Which occupied and virtual blocks of T1 and T2 matter: 9 electrons in 8 orbitals of Si₃⁺ as a straight chain with spacing 2.65 Å

Si₃⁺, as a straight chain with spacing 2.65 Å. We keep 9 electrons in 8 delocalized ROHF/def2-SVP orbitals of the doublet, named by their main parts, and freeze the other 32. Filled in the mean field: 1 = σ(Si1–Si2–Si3) + s(Si3), 2 = σ(Si1–Si2–Si3) + σ′(Si1–Si2–Si3) − s(Si3), 3 = σ′(Si1–Si2–Si3) + s(Si3), 4 = π(Si1–Si2–Si3). Half filled: 5 = π′(Si1–Si2–Si3). Empty: 6 = π*(Si2–Si3), 7 = σ*(Si1–Si2) − σ*(Si2–Si3), 8 = σ*(Si1–Si2) + σ*(Si2–Si3).

H = Σ h_pq E_pq + ½ Σ (pq|rs)(E_pq E_rs − δ_qr E_ps), where E_pq = a_p†a_q + b_p†b_q, and a and b annihilate up and down electrons. Our bounds are for this finite model, defined by these rounded integrals, with h_pq = h_qp, (pq|rs) = (qp|rs) = (rs|pq) and all others zero. Repulsion integrals under 15 were replaced by their mean field. All energies are in millihartree.
h11 = −2798, h22 = −2610, h33 = −2462, h44 = −2242, h55 = −2318, h66 = −2249, h77 = −2156, h88 = −2161, h12 = −90, h13 = 190, h17 = −39, h18 = 15, h23 = −18, h27 = 267, h28 = 23, h37 = 86, h38 = 268, h46 = −28, h78 = 167
(11|11) = 340, (11|22) = 271, (11|33) = 280, (11|44) = 240, (11|55) = 248, (11|66) = 293, (11|77) = 250, (11|88) = 273, (22|22) = 291, (22|33) = 267, (22|44) = 242, (22|55) = 254, (22|66) = 249, (22|77) = 246, (22|88) = 274, (33|33) = 274, (33|44) = 231, (33|55) = 238, (33|66) = 244, (33|77) = 246, (33|88) = 269, (44|44) = 239, (44|55) = 231, (44|66) = 221, (44|77) = 221, (44|88) = 242, (55|55) = 269, (55|66) = 209, (55|77) = 224, (55|88) = 253, (66|66) = 301, (66|77) = 222, (66|88) = 229, (77|77) = 248, (77|88) = 255, (88|88) = 290
(12|12) = 83, (13|13) = 56, (14|14) = 30, (15|15) = 31, (16|16) = 37, (17|17) = 34, (18|18) = 28, (23|23) = 70, (24|24) = 25, (25|25) = 29, (26|26) = 37, (27|27) = 42, (28|28) = 34, (37|37) = 57, (38|38) = 52, (46|46) = 63, (78|78) = 77
(11|12) = −27, (11|13) = −43, (11|17) = 17, (11|23) = −36, (11|27) = −43, (11|37) = −43, (11|38) = −34, (11|46) = −29, (11|78) = −71, (22|12) = 22, (22|23) = 16, (22|27) = −27, (22|28) = −23, (22|38) = −34, (22|46) = 15, (33|13) = −18, (33|27) = −15, (33|38) = −25, (33|78) = −22, (44|12) = 29, (44|13) = −22, (44|23) = 17, (44|27) = −29, (44|38) = −32, (44|46) = 24, (55|12) = 44, (55|13) = −30, (55|23) = 21, (55|27) = −40, (55|38) = −45, (55|46) = 31, (66|12) = −46, (66|18) = −17, (66|23) = −43, (66|27) = −23, (66|37) = −46, (66|46) = −47, (66|78) = −60, (88|12) = 34, (88|13) = −27, (88|23) = 23, (88|27) = −31, (88|38) = −40, (88|46) = 22
(12|13) = −20, (12|17) = −23, (12|23) = 56, (12|27) = −22, (12|28) = −16, (12|37) = 50, (12|38) = −41, (12|46) = 66, (12|78) = 50, (13|27) = 32, (13|28) = −22, (13|38) = 31, (13|78) = 18, (14|26) = 30, (15|25) = 17, (16|24) = 21, (16|26) = −19, (17|18) = −18, (17|28) = 19, (17|46) = −21, (23|37) = 48, (23|46) = 43, (23|78) = 59, (27|38) = 37, (27|78) = 17, (37|46) = 40, (37|78) = 56, (38|46) = −27, (46|78) = 42

We want the energy E of the lowest doublet to within 0.5, using only some blocks of the three-index conditions. A block takes each factor from one class of the mean field's orbitals: occupied (o), {1,2,3,4}; singly occupied (s), {5}; virtual (v), {6,7,8}. The variational 2-RDM (two-electron reduced density matrix) lower bound, or bootstrap, is a semidefinite program. Its unknowns are the one- and two-body moments (expectation values), and it minimizes ⟨H⟩ under conditions that the true state meets. The moments that it finds, the minimizer, need not be those of any state. They can be taken real, and averaged over spin rotations and the changes of orbitals' signs that leave H unchanged. For an open shell, averaging over rotations makes the program smaller but the bound weaker. We start with the sum rules ⟨N⟩ = 9, ⟨E_pq N⟩ = 9⟨E_pq⟩ and ⟨S²⟩ = ¾, and with ⟨O†O⟩ ≥ 0 for every O that removes two electrons (the P condition), adds two (Q) or moves one (G). At each step we try further conditions, shortlist them, and from that list keep the cheapest that meets the target, or else the cheapest that gains at least three quarters as much as the best. A new block can be a matrix of its own, or share one with other blocks, which adds the entries between them. If it joins the last matrix that we kept, we count only the rise in cost.

For orbital 1, say, α1 = a1†a1, β1 = b1†b1, α1′ = 1 − α1, n1 = E11, m1 = 2 − n1, q1 = n1 − 1, S1 is its spin, and z1, s1 and d1 project on zero, single and double occupation. A configuration lists the number of electrons in each orbital. The upper bound comes from a trial state, here the lowest doublet eigenvector, at −13982.33. Its main configurations, with their weights rounded down, are 22221000 83.0%, 22201200 5.0%, 22211100 3.4%, 22111110 3.0%, 22021020 0.89%, 21121011 0.80%. Numbers are computed in floating point unless they are called proved. Proved bounds are rounded outwards. Unproved energies and gains can be off by 1 in their last digit, as we round them so that they add up. Working uses the printed numbers, an expectation value given without working uses the unrounded moments, and a 0 may be a small number rounded.

Step 1. P, Q and G give −14000.80, which leaves a gap of 18.47. We show a few of the moments, rounded, in units of 10⁻⁴. We mostly pick ones that differ a lot from the trial state's, or that a test below depends on.
moment | meaning | trial state | minimizer
s5 | π′(Si1–Si2–Si3) singly occupied | 10000 | 9057
z2 | orbital 2 empty | 45 | 205
m2n6 | holes in orbital 2 times electrons in π*(Si2–Si3) | 129 | 876
m4n6 | holes in π(Si1–Si2–Si3) times electrons in π*(Si2–Si3) | 3116 | 3516
S2·S5 | spin correlation of orbital 2 and π′(Si1–Si2–Si3) | 3 | 122
S5·S6 | spin correlation of π′(Si1–Si2–Si3) and π*(Si2–Si3) | −1 | 432
E62² | a pair from orbital 2 to π*(Si2–Si3) | −761 | −1891
Against the trial state, the minimizer changes the terms of H that move no electrons by +27.3. Among the others, it saves most on moving a pair from orbital 2 to π*(Si2–Si3) (−4.2), then two electrons from orbital 3 and π(Si1–Si2–Si3) to π*(Si2–Si3) and orbital 8 (−3.6), then two electrons from orbital 3 and π(Si1–Si2–Si3) to π*(Si2–Si3) and orbital 7 (−3.1).

To find the numbered tests, we scan thousands of simple three-index inequalities at the minimizer, and pick a few that it breaks, favouring short ones with a large estimated gain.

Erdahl's T2 condition is ⟨O†O + OO†⟩ ≥ 0 for any sum O of products of a creator followed by two annihilators. The three-body terms cancel.
(1) This tests a diagonal element of T2 on orbital 2 and π′(Si1–Si2–Si3), with u = b2†a2b5, writing (u,v) for ⟨u†v + vu†⟩.
(u,u) = ⟨α2β2′β5 + α2′β2β5′⟩ = ⟨α2′ − α2′β2′ − α2′β5 + β2′β5⟩ = 246 − 205 − 165 + 84 = −40, which is impossible. The trial state gives 65.

T1 is like T2, but for products of three annihilators.
(2) This tests a diagonal element of T1 on orbital 2, π(Si1–Si2–Si3) and π*(Si2–Si3), with u = b2a4a6.
(u,u) = ⟨β2α4α6 + β2′α4′α6′⟩ = ⟨α6 + β2′α4′ − β2′α6 − α4′α6⟩ = 1062 + 95 − 214 − 1059 = −116, which is impossible. The trial state gives 14.8.

A condition's cost is its number of Lagrange multipliers: one for an equation or inequality, and r(r + 1)/2 for each spin block with r rows, which makes 6304 for P, Q and G. Its least eigenvalue is that of its matrix at the current minimizer, in the moments' units, with a row for each distinct product of operators. Its gain is the rise in the bound when we add it and solve again.
condition | cost | least eigenvalue | gain
T1 on ooo | 220 | 7902 | 0.00
T1 on oos | 157 | 4190 | 0.00
T1 on oov | 1347 | −161 | 1.33
T1 on oss | 10 | 364 | 0.00
T1 on osv | 378 | −275 | 0.01
T1 on ovv | 744 | −55 | 0.25
T1 on ssv | 6 | 6.5 | 0.00
T1 on svv | 51 | 3787 | 0.00
T1 on vvv | 37 | 8637 | 0.00
T2 on o†oo | 2380 | −83 | 0.25
T2 on o†os | 664 | −158 | 0.47
T2 on o†ov | 5832 | −90 | 1.23
T2 on o†ss | 10 | 117 | 0.00
T2 on o†sv | 378 | 3801 | 0.00
T2 on o†vv | 744 | 8151 | 0.00
T2 on s†oo | 157 | 3944 | 0.00
T2 on s†os | 46 | 4321 | 0.00
T2 on s†ov | 378 | −130 | 0.16
T2 on s†ss | 1 | 5353 | 0.00
T2 on s†sv | 27 | 3953 | 0.00
T2 on s†vv | 51 | 4260 | 0.00
T2 on v†oo | 1347 | 7903 | 0.00
T2 on v†os | 378 | 4216 | 0.00
T2 on v†ov | 3294 | −135 | 0.62
T2 on v†ss | 6 | 657 | 0.00
T2 on v†sv | 216 | −269 | 0.00
T2 on v†vv | 423 | 35 | 0.00
We keep T1 on oov, and the gap falls to 17.14.

Step 2.
moment | meaning | trial state | minimizer
q5 | excess electrons in π′(Si1–Si2–Si3) | 0 | 434
s5 | π′(Si1–Si2–Si3) singly occupied | 10000 | 9125
m1m2 | holes in orbital 1 times holes in orbital 2 | 31 | 348
m1n8 | holes in orbital 1 times electrons in orbital 8 | 56 | 395
E87 | an electron from orbital 7 to orbital 8 | −108 | −78

(3) This tests the amplitude for moving a pair from orbital 1 to orbital 2 with the T2 operators u = b1†a2b5, v = b2†a1b5 and w = a2†a1a5.
(u,u) = ⟨β1′α2β5 + β1α2′β5′⟩ = ⟨α2′ − β1′α2′ + β1′β5 − α2′β5⟩ = 228 − 91 + 96 − 166 = 67
(v,v) = ⟨α1β2′β5 + α1′β2β5′⟩ = ⟨α1′ − α1′β2′ − α1′β5 + β2′β5⟩ = 172 − 91 − 134 + 103 = 50
(w,w) = ⟨α1α2′α5 + α1′α2α5′⟩ = ⟨α1′ − α1′α2′ − α1′α5 + α2′α5⟩ = 172 − 83 − 96 + 103 = 96
(u,v) = ⟨−a2†b2†b1a1⟩ = −88
(u,w) = 0
(v,w) = ⟨a2†b5†b2a5⟩ = −62
For O = 2u + 2v + w, (O,O) = 4(67) + 4(50) + 96 + 8(−88) + 4(0) + 4(−62) = −388, which is impossible. The trial state gives 414.

(4) This tests the amplitude for moving an electron from orbital 3 to orbital 7 with the T1 operators u = a1a3a8, v = a1a7a8 and w = a2a7a8.
(u,u) = ⟨α1α3α8 + α1′α3′α8′⟩ = ⟨α8 + α1′α3′ − α1′α8 − α3′α8⟩ = 233 + 107 − 102 − 203 = 35
(v,v) = ⟨α1α7α8 + α1′α7′α8′⟩ = ⟨α1′ − α1′α7 − α1′α8 + α7α8⟩ = 172 − 168 − 102 + 113 = 15
(w,w) = ⟨α2α7α8 + α2′α7′α8′⟩ = ⟨α2′ − α2′α7 − α2′α8 + α7α8⟩ = 228 − 197 − 150 + 113 = −6, which is already impossible
(u,v) = ⟨−a7†a3α1′ + a7†a3α8⟩ = −(−17) + 11 = 28
(u,w) = ⟨a2†a7†a3a1⟩ = −20
(v,w) = ⟨−a2†a1 + a2†a1α7 + a2†a1α8⟩ = −49 + 45 + 23 = 19
For O = u − v + w, (O,O) = 35 + 15 + (−6) − 2(28) + 2(−20) − 2(19) = −90, which is impossible. The trial state gives 75.

From here on we list a block on its own only if its least eigenvalue is negative, and among the six lowest for single blocks. We try only a few shared matrices: up to five that add a block to the last matrix that we kept and, from step 3, up to two that pair new blocks of the other type, T1 or T2. Where there are more to choose from, we compare their least eigenvalues, and favour low ones. We solve with 31 conditions, and list 11.
condition | cost | least eigenvalue | gain
T1 on osv | 378 | −123 | 0.01
T1 on ovv | 744 | −50 | 0.23
T2 on o†oo | 2380 | −40 | 0.08
T2 on o†os | 664 | −103 | 0.31
T2 on o†ov | 5832 | −62 | 0.88
T2 on s†ov | 378 | −78 | 0.07
T1 on oov and ooo in one matrix | 1252 | −36 | 0.12
T1 on oov and oss in one matrix | 202 | −102 | 0.07
T1 on oov and osv in one matrix | 1746 | −123 | 0.01
T1 on oov and ovv in one matrix | 2688 | −129 | 2.09
T1 on oov and vvv in one matrix | 439 | −88 | 0.49
We keep T1 on oov and ovv in one matrix, and the gap falls to 15.05.

Step 3.
moment | meaning | trial state | minimizer
s5 | π′(Si1–Si2–Si3) singly occupied | 10000 | 9031
m1m2 | holes in orbital 1 times holes in orbital 2 | 31 | 302
m4q5 | holes in π(Si1–Si2–Si3) times excess electrons in π′(Si1–Si2–Si3) | 0 | 439
S4·S5 | spin correlation of π(Si1–Si2–Si3) and π′(Si1–Si2–Si3) | 1 | 493
E62² | a pair from orbital 2 to π*(Si2–Si3) | −761 | −1741

(5) This tests the spins and occupations of π(Si1–Si2–Si3), π′(Si1–Si2–Si3) and π*(Si2–Si3) with the T1 operators u = a4b5a6, v = b4a5a6 and w = a4a5b6.
(u,u) = ⟨α4β5α6 + α4′β5′α6′⟩ = ⟨α4′ − α4′β5 − α4′α6 + β5α6⟩ = 1242 − 895 − 994 + 558 = −89, which is already impossible
(v,v) = ⟨β4α5α6 + β4′α5′α6′⟩ = ⟨β4′ − β4′α5 − β4′α6 + α5α6⟩ = 1242 − 895 − 593 + 442 = 196
(w,w) = ⟨α4α5β6 + α4′α5′β6′⟩ = ⟨α4′ − α4′α5 − α4′β6 + α5β6⟩ = 1242 − 567 − 593 + 558 = 640
(u,v) = ⟨−a4†b5†b4a5⟩ = 328
(u,w) = ⟨−a5†b6†b5a6⟩ = −115
(v,w) = ⟨−a4†b6†b4a6⟩ = −400
For O = 3u − 2v − w, (O,O) = 9(−89) + 4(196) + 640 − 12(328) − 6(−115) + 4(−400) = −4223, which is impossible. The trial state gives 633.

(6) This tests the amplitude for moving a pair from orbital 1 to orbital 2 with the T2 operators u = b1†a2b5 and v = b2†a1b5.
(u,u) = ⟨β1′α2β5 + β1α2′β5′⟩ = ⟨α2′ − β1′α2′ + β1′β5 − α2′β5⟩ = 210 − 80 + 78 − 148 = 60
(v,v) = ⟨α1β2′β5 + α1′β2β5′⟩ = ⟨α1′ − α1′β2′ − α1′β5 + β2′β5⟩ = 156 − 80 − 117 + 86 = 45
(u,v) = ⟨−a2†b2†b1a1⟩ = −84
For O = u + v, (O,O) = 60 + 45 + 2(−84) = −63, which is impossible. The trial state gives 85.

We solve with 32 conditions, and list 13.
condition | cost | least eigenvalue | gain
T1 on osv | 378 | −326 | 0.10
T2 on o†oo | 2380 | −24 | 0.05
T2 on o†os | 664 | −118 | 0.49
T2 on o†ov | 5832 | −45 | 0.79
T2 on s†ov | 378 | −14 | 0.00
T2 on v†ov | 3294 | −16 | 0.04
T1 on oov, ovv and ooo in one matrix | 2020 | −205 | 3.67
T1 on oov, ovv and oss in one matrix | 346 | −83 | 0.12
T1 on oov, ovv and osv in one matrix | 2754 | −326 | 0.10
T1 on oov, ovv and ssv in one matrix | 258 | −48 | 0.11
T1 on oov, ovv and vvv in one matrix | 739 | −118 | 1.02
T2 on o†os and s†ov in one matrix | 2002 | −334 | 0.51
T2 on o†os and v†sv in one matrix | 1600 | −284 | 0.62
We keep T1 on oov, ovv and ooo in one matrix, and the gap falls to 11.38.

Step 4.
moment | meaning | trial state | minimizer
s5 | π′(Si1–Si2–Si3) singly occupied | 10000 | 8850
m1m2 | holes in orbital 1 times holes in orbital 2 | 31 | 210
S5·S6 | spin correlation of π′(Si1–Si2–Si3) and π*(Si2–Si3) | −1 | 378
E21² | a pair from orbital 1 to orbital 2 | 60 | 157
E73E64 | electrons from orbital 3 to orbital 7 and from π(Si1–Si2–Si3) to π*(Si2–Si3) | −3033 | −3402
Against the trial state, the minimizer changes the terms of H that move no electrons by +20.7. Among the others, it saves most on moving two electrons from orbital 3 and π(Si1–Si2–Si3) to π*(Si2–Si3) and orbital 7 (−3.0), then a pair from orbital 2 to π*(Si2–Si3) (−2.9), then two electrons from orbital 3 and π(Si1–Si2–Si3) to π*(Si2–Si3) and orbital 8 (−2.7).

(7) This tests the amplitude for moving a pair from orbital 1 to orbital 2 with the T2 operators u = b1†a2a7 and v = b2†a1a7.
(u,u) = ⟨β1′α2α7 + β1α2′α7′⟩ = ⟨α2′ − β1′α2′ + β1′α7 − α2′α7⟩ = 185 − 54 + 74 − 144 = 61
(v,v) = ⟨α1β2′α7 + α1′β2α7′⟩ = ⟨α1′ − α1′β2′ − α1′α7 + β2′α7⟩ = 120 − 54 − 114 + 89 = 41
(u,v) = ⟨−a2†b2†b1a1⟩ = −78
For O = u + v, (O,O) = 61 + 41 + 2(−78) = −54, which is impossible. The trial state gives 20.9.

We solve with 31 conditions, and list 13.
condition | cost | least eigenvalue | gain
T1 on osv | 378 | −279 | 0.17
T2 on o†oo | 2380 | −27 | 0.11
T2 on o†os | 664 | −91 | 0.51
T2 on o†ov | 5832 | −44 | 0.85
T2 on v†ov | 3294 | −64 | 0.18
T2 on v†sv | 216 | −207 | 0.00
T1 on oov, ovv, ooo and oss in one matrix | 426 | −109 | 0.26
T1 on oov, ovv, ooo and osv in one matrix | 3282 | −279 | 0.17
T1 on oov, ovv, ooo and ssv in one matrix | 318 | −117 | 0.28
T1 on oov, ovv, ooo and svv in one matrix | 1089 | 0 | 0.00
T1 on oov, ovv, ooo and vvv in one matrix | 903 | −68 | 0.79
T2 on s†ov and v†sv in one matrix | 1134 | −377 | 0.00
T2 on o†os and v†sv in one matrix | 1600 | −340 | 0.59
The last addition has raised the gain of T2 on v†ov from 0.04 to 0.18. We keep T1 on oov, ovv, ooo and vvv in one matrix, and the gap falls to 10.59.

Step 5.
moment | meaning | trial state | minimizer
s5 | π′(Si1–Si2–Si3) singly occupied | 10000 | 8586
z2 | orbital 2 empty | 45 | 134
S2·S5 | spin correlation of orbital 2 and π′(Si1–Si2–Si3) | 3 | 87
S4·S5 | spin correlation of π(Si1–Si2–Si3) and π′(Si1–Si2–Si3) | 1 | 399
E73E64 | electrons from orbital 3 to orbital 7 and from π(Si1–Si2–Si3) to π*(Si2–Si3) | −3033 | −3398

T2′ extends T2 by letting each of its two squares add its own single annihilators, on any of the same orbitals, to O.
(8) This tests the spins and occupations of orbital 2 and π′(Si1–Si2–Si3) with the T2′ operators u = b2†a2b5, v = α2′a5 and w = β2′a5.
(u,u) = ⟨α2β2′β5 + α2′β2β5′⟩ = ⟨α2′ − α2′β2′ − α2′β5 + β2′β5⟩ = 184 − 134 − 125 + 67 = −8, which is already impossible
(v,v) = ⟨α2′α5 + α2′α5′⟩ = ⟨α2′⟩ = 184
(w,w) = ⟨β2′α5 + β2′α5′⟩ = ⟨β2′⟩ = 184
(u,v) = ⟨−a2†b5†b2a5⟩ = 58
(u,w) = ⟨a2†b5†b2a5⟩ = −58
(v,w) = ⟨α2′β2′⟩ = 134
For O = 2u − v + w, (O,O) = 4(−8) + 184 + 184 − 4(58) + 4(−58) − 2(134) = −396, which is impossible. The trial state gives 377.

We solve with 30 conditions, and list 12.
condition | cost | least eigenvalue | gain
T1 on osv | 378 | −386 | 0.27
T2 on o†oo | 2380 | −30 | 0.13
T2 on o†os | 664 | −88 | 0.52
T2 on o†ov | 5832 | −43 | 0.93
T2 on v†ov | 3294 | −69 | 0.15
T1 on oov, ovv, ooo, vvv and oos in one matrix | 2159 | 0 | 0.00
T1 on oov, ovv, ooo, vvv and oss in one matrix | 458 | −109 | 0.25
T1 on oov, ovv, ooo, vvv and osv in one matrix | 3486 | −386 | 0.27
T1 on oov, ovv, ooo, vvv and ssv in one matrix | 342 | −89 | 0.34
T1 on oov, ovv, ooo, vvv and svv in one matrix | 1164 | 0 | 0.00
T2 on o†os and v†sv in one matrix | 1600 | −249 | 0.74
T2 on o†os and s†ov in one matrix | 2002 | −243 | 0.56
We keep T2 on o†os and v†sv in one matrix, and the gap falls to 9.85.

Step 6.
moment | meaning | trial state | minimizer
s5 | π′(Si1–Si2–Si3) singly occupied | 10000 | 8766
q5n6 | excess electrons in π′(Si1–Si2–Si3) times electrons in π*(Si2–Si3) | 0 | −382
S4·S5 | spin correlation of π(Si1–Si2–Si3) and π′(Si1–Si2–Si3) | 1 | 231
E62² | a pair from orbital 2 to π*(Si2–Si3) | −761 | −1467
E73E64 | electrons from orbital 3 to orbital 7 and from π(Si1–Si2–Si3) to π*(Si2–Si3) | −3033 | −3356

(9) This tests the spins and occupations of π(Si1–Si2–Si3), π′(Si1–Si2–Si3) and π*(Si2–Si3) with the T1 operators u = a4b5a6, v = a4a5b6 and w = b4a5a6.
(u,u) = ⟨α4β5α6 + α4′β5′α6′⟩ = ⟨α4′ − α4′β5 − α4′α6 + β5α6⟩ = 1288 − 814 − 970 + 450 = −46, which is already impossible
(v,v) = ⟨α4α5β6 + α4′α5′β6′⟩ = ⟨α4′ − α4′α5 − α4′β6 + α5β6⟩ = 1288 − 660 − 605 + 450 = 473
(w,w) = ⟨β4α5α6 + β4′α5′α6′⟩ = ⟨β4′ − β4′α5 − β4′α6 + α5α6⟩ = 1288 − 814 − 605 + 422 = 291
(u,v) = ⟨−a5†b6†b5a6⟩ = −28
(u,w) = ⟨−a4†b5†b4a5⟩ = 154
(v,w) = ⟨−a4†b6†b4a6⟩ = −365
For O = 2u − v − w, (O,O) = 4(−46) + 473 + 291 − 4(−28) − 4(154) + 2(−365) = −654, which is impossible. The trial state gives 112.

We solve with 28 conditions, and list 11.
condition | cost | least eigenvalue | gain
T1 on osv | 378 | −138 | 0.08
T2 on o†oo | 2380 | −28 | 0.14
T2 on o†ov | 5832 | −44 | 0.87
T2 on v†ov | 3294 | −52 | 0.05
T2 on o†os, v†sv and o†oo in one matrix | 6180 | −28 | 0.14
T2 on o†os, v†sv and o†ov in one matrix | 11832 | −44 | 0.87
T2 on o†os, v†sv and o†sv in one matrix | 1878 | −10 | 0.01
T2 on o†os, v†sv and v†os in one matrix | 1878 | −6.0 | 0.01
T2 on o†os, v†sv and v†ov in one matrix | 7794 | −52 | 0.05
T1 on oos and osv in one matrix | 991 | −161 | 0.09
T1 on osv and svv in one matrix | 681 | −152 | 0.08
We keep T2 on o†ov, and the gap falls to 8.98.

Step 7.
moment | meaning | trial state | minimizer
d8 | orbital 8 doubly occupied | 38 | 91
q5 | excess electrons in π′(Si1–Si2–Si3) | 0 | 404
s5 | π′(Si1–Si2–Si3) singly occupied | 10000 | 8846
S3·S8 | spin correlation of orbital 3 and orbital 8 | −106 | −153
E73E64 | electrons from orbital 3 to orbital 7 and from π(Si1–Si2–Si3) to π*(Si2–Si3) | −3033 | −3340
Against the trial state, the minimizer changes the terms of H that move no electrons by +16.8. Among the others, it saves most on moving two electrons from orbital 3 and π(Si1–Si2–Si3) to π*(Si2–Si3) and orbital 7 (−2.5), then a pair from orbital 2 to π*(Si2–Si3) (−2.3), then two electrons from orbital 3 and π(Si1–Si2–Si3) to π*(Si2–Si3) and orbital 8 (−2.3).

(10) This tests the amplitude for moving an electron from orbital 3 to orbital 8 with the T2 operators u = b8†a3a8 and v = b3†a3a8.
(u,u) = ⟨α3α8β8′ + α3′α8′β8⟩ = ⟨α8 − α3′α8 + α3′β8 − α8β8⟩ = 191 − 162 + 60 − 91 = −2, which is already impossible
(v,v) = ⟨α3β3′α8 + α3′β3α8′⟩ = ⟨α3′ − α3′β3′ − α3′α8 + β3′α8⟩ = 538 − 214 − 162 + 60 = 222
(u,v) = ⟨b8†b3α3′ − b8†b3α8⟩ = −69 − (−7) = −62
For O = 4u + v, (O,O) = 16(−2) + 222 + 8(−62) = −306, which is impossible. The trial state gives 326.

We solve with 27 conditions, and list 9.
condition | cost | least eigenvalue | gain
T1 on osv | 378 | −139 | 0.10
T2 on v†ov | 3294 | −39 | 0.05
T2 on o†ov and o†oo in one matrix | 9676 | −35 | 0.44
T2 on o†ov and o†vv in one matrix | 4776 | −3.9 | 0.05
T2 on o†ov and v†oo in one matrix | 6819 | −41 | 0.67
T2 on o†ov and v†ov in one matrix | 11934 | −48 | 0.54
T2 on o†ov and v†vv in one matrix | 3447 | −17 | 0.18
T1 on oos and osv in one matrix | 991 | −151 | 0.10
T1 on osv and svv in one matrix | 681 | −147 | 0.10
We keep T2 on o†ov and v†oo in one matrix, and the gap falls to 8.31.

We stop here, at our limit of seven steps.

These seven additions cost 21209, and fall short of the target. Leaving out each matrix in turn would lose 5.69, 0.63 and 1.54. For comparison, P, Q and G would leave 9.85 with all of T1 at a cost of 15792, or 1.14 with all of T2′ at a cost of 164856.

For the member of the multiplet with Sz = S, which S₊ annihilates, instead of the average over rotations, P, Q and G alone would cost 18200 and leave an energy gap of 17.26.

For the conditions that we kept, the Lagrange multipliers write H as a constant plus terms with nonnegative expectation values (a sum-of-squares certificate, too long to print). Rounding them and the trial state, checking in exact arithmetic and rounding the result outwards proves −13990.64 ≤ E ≤ −13982.33.
Evaluating the certificate in the trial state shows where the remaining gap is, rounded so as to add up: 0.14 in P, 1.01 in Q, 3.31 in G, 2.74 in T1 on oov, ovv, ooo and vvv in one matrix, 0.18 in T2 on o†os and v†sv in one matrix and 0.93 in T2 on o†ov and v†oo in one matrix.